Lowest energy at 2 flux quanta per cell in an oblique lattice with plane group p2

A spinless charge in the infinite plane has H = (−i∇ − A)² + V, with

V = 0.1 C₁ + 0.05 C₂
C₁ = cos x
C₂ = cos(x − y)

The coordinates are the phases bᵢ·r of the cell's reciprocal basis, so ∇² = ∂x² + 0.5∂x∂y + 1.25∂y², with energies in units of ħ²b₁²/2m. Reciprocal vectors G = (h, j) have integer entries, and |G|² = h² + 0.5hj + 1.25j². Lengths are in units of 1/b₁. The field B = curl A is uniform, and B times the cell's area is 2π × 2. Bound the bottom E₀ of the spectrum.

Bounds are rounded outwards (lower ones down, upper ones up) unless marked ≈, and the factors exp(−X/2) and √(1 − exp(−X)) below are rounded up. Percentages come from the printed numbers.

The cell's area is 4π²/√1.1875, so B ≈ 0.3468702, and without V the Landau levels are (2n + 1)B. Term by term, V ≥ v = −(0.1×1 + 0.05×1) = −0.15. Hence E₀ ≥ B + v ≥ 0.1968. By the diamagnetic inequality, E₀ is also at least its value with no field, which plane waves put above −0.0057. To mix the two, let K = (−i∇ − A)² ≥ B and write H = 0.9K + (0.1K + V). The bracket is at least the bottom of −0.1∇² + V, which plane waves put above −0.0457. So E₀ ≥ 0.9B − 0.0457 ≥ 0.2664, better than either.

Let P project on the lowest Landau level. It turns a wave exp(iG·r) into exp(−X/2) times a unitary, with X = |G|²/2B. These are the waves of V and V²:

wave | G² | sum of coefficients' sizes ≤ | X | exp(−X/2) ≤
C₁ | 1 | 1 | 1.44 | 0.487
C₂ | 1.75 | 1 | 2.523 | 0.284
C₃ = cos y | 1.25 | 1 | 1.80 | 0.407
C₄ = cos 2x | 4 | 1 | 5.77 | 0.056
C₅ = cos(2x − y) | 4.25 | 1 | 6.13 | 0.047
C₆ = cos(2x − 2y) | 7 | 1 | 10.1 | 0.007

So ‖PVP‖ ≤ 0.1×0.487 + 0.05×0.284 = 0.0629. Each wave leaks out of the level with amplitude √(1 − exp(−X)), so the squared coupling to higher levels is at most (0.1×0.874 + 0.05×0.96)² ≤ 0.01834. It's also at most ‖PV²P‖, and
V² = 0.00625 + 0.005 C₃ + 0.005 C₄ + 0.005 C₅ + 0.00125 C₆
makes that at most 0.00625 + 0.005×0.407 + 0.005×0.056 + 0.005×0.047 + 0.00125×0.007 ≤ 0.00881. The two blocks of H are at least B − 0.0629 ≥ 0.28397 and 3B + v ≥ 0.89061. The 2×2 matrix with that diagonal and squared coupling 0.00881 gives E₀ ≥ 0.2697, the best so far. From above, the level's Gaussian state damps each wave by exp(−X). Centred at (1, 0)π, where C₁ ≈ −1.00 and C₂ ≈ −1.00, it gives E₀ ≤ 0.3192.

The unitaries for (1, 0) and (0, 1) commute up to exp(±2πi × 1/2), so they reduce to 2×2 clock and shift matrices, times phases exp(iθ₁) and exp(iθ₂). Now let P keep N levels. At each θ, Ritz's method gives an upper bound. Any E < (2N + 1)B + v is a lower one if no eigenvalue falls below it on subtracting [PV²P − (PVP)²]/[(2N + 1)B + v − E] (Schur). The best state's energy is stationary in θ, so a grid of half-spacing δ misses it by at most ½Σ|V(G)|(|h| + |j|)²δ² ≈ 0.150δ², an allowance that the lower bounds include.

N | (2N + 1)B + v | E₀ ≥ | E₀ ≤ | width/(B − E₀) | allowance for θ | time
1 | 0.89 | 0.2893 | 0.2963 | 13% | 0.00013 | 0.3 s
2 | 1.58 | 0.2931 | 0.2963 | 6.0% | 1.4×10⁻⁵ | 0.5 s
4 | 2.97 | 0.29369 | 0.29406 | 0.70% | 1.4×10⁻⁵ | 0.4 s
8 | 5.75 | 0.293729 | 0.293746 | 0.032% | 1.4×10⁻⁵ | 0.5 s

So 0.293729 ≤ E₀ ≤ 0.293746, and the lattice lowers the energy by between 0.053124 and 0.053142. The lowest level's upper bound alone finds 95% of the proved 0.053124. At other fields:

flux quanta | B | E₀ | B − E₀
0 | 0 | [−0.0057, −0.0056] | [0.0056, 0.0057]
1 | 0.17344 | [0.1414, 0.1416] | [0.0318, 0.0321]
2 | 0.3468702 | [0.293729, 0.293746] | [0.053124, 0.053142]
4 | 0.69374 | [0.6177, 0.6178] | [0.0759, 0.0761]